Ground state of 5 logarithmic charges on the interval (−1, 2) beside 3 fixed charges

5 classical unit charges move on the interval (−1, 2), with the pair energy −ln|x − x′|. Each also has the energy U(x) = −5 ln|x + 1| − (3/2) ln|x| − (1/2) ln|x − 2|, from a charge 5 fixed at −1, a charge 3/2 fixed at 0 and a charge 1/2 fixed at 2. Find the lowest energy E₀, and how many charges lie on each side of 0.

Bounds, including the cost of any other n, are rounded outwards (lower ones down, upper ones up). Gaps come from the printed bounds.

With the order fixed, and the number n of charges left of 0, every term is convex, so the energy lies above its tangent plane and a stationary point is that sector's minimum. Following Stieltjes, let y = Π(x − x_i). The force on x_i from the other mobile charges is y″/(2y′), and must equal U′ = −5/(x + 1) − (3/2)/x − (1/2)/(x − 2). So (x³ − x² − 2x)y″ + (14x² − 22x − 6)y′ vanishes at all 5 zeros of y, and is a multiple of y. The leading power fixes the factor as 90x + λ, with λ still free.

Moving 90xy to the left leaves a tridiagonal eigenvalue problem for λ:
1 ↦ −90x
x ↦ −76x² − 22x − 6
x² ↦ −60x³ − 46x² − 16x
x³ ↦ −42x⁴ − 72x³ − 30x²
x⁴ ↦ −22x⁵ − 100x⁴ − 48x³
x⁵ ↦ −130x⁵ − 70x⁴
The leading minors of λ minus this matrix, by the three-term recursion, are
λ
λ² + 22λ − 540
λ³ + 68λ² − 744λ − 24840
λ⁴ + 140λ³ + 2352λ² − 118008λ − 816480
λ⁵ + 240λ⁴ + 14336λ³ − 19896λ² − 11117376λ − 31570560
λ⁶ + 370λ⁵ + 43996λ⁴ + 1628184λ³ − 17325936λ² − 1295097120λ − 2846793600

The last has 6 real roots. Each gives a y with a different n, as isolating its zeros in interval arithmetic shows, so every sector is covered. Σx and E use the unrounded zeros.
λ | Σx | zeros | n | E, at least
−167.058 | −1.684 | −0.658, −0.477, −0.312, −0.171, −0.066 | 5 | 33.3589
−117.425 | 0.572 | −0.603, −0.4, −0.224, −0.087, 1.885 | 4 | 15.0356
−73.289 | 2.578 | −0.533, −0.305, −0.122, 1.609, 1.928 | 3 | 1.6465
−34.848 | 4.325 | −0.442, −0.185, 1.291, 1.714, 1.946 | 2 | −7.4864
−2.282 | 5.805 | −0.313, 0.965, 1.433, 1.765, 1.955 | 1 | −12.8756
24.902 | 7.041 | 0.654, 1.122, 1.509, 1.795, 1.961 | 0 | −14.919196
Each sector attains its E, so −14.919196 ≤ E₀ ≤ −14.919195, with n = 0. Any other n costs at least 2.0 more. For n = 0, y ≈ x⁵ − 7.041x⁴ + 19.27x³ − 25.49x² + 16.17x − 3.897.

Cluster bounds, for comparison. Averaging over all subsets of m charges, E is 20/(m(m − 1)) times the mean energy of a subset in the weaker field tU, with t = (m − 1)/4. The same equation gives a subset's minimum. The last column is the gap per pair, relative to the unit coupling.
m | t | best positions | minimum | factor | lower bound | gap
2 | 1/4 | 0.89, 1.922 | −2.06303 | 10 | −20.631 | 57%
3 | 1/2 | 0.767, 1.512, 1.943 | −5.21671 | 10/3 | −17.390 | 25%
4 | 3/4 | 0.698, 1.272, 1.707, 1.954 | −9.51372 | 5/3 | −15.857 | 9.4%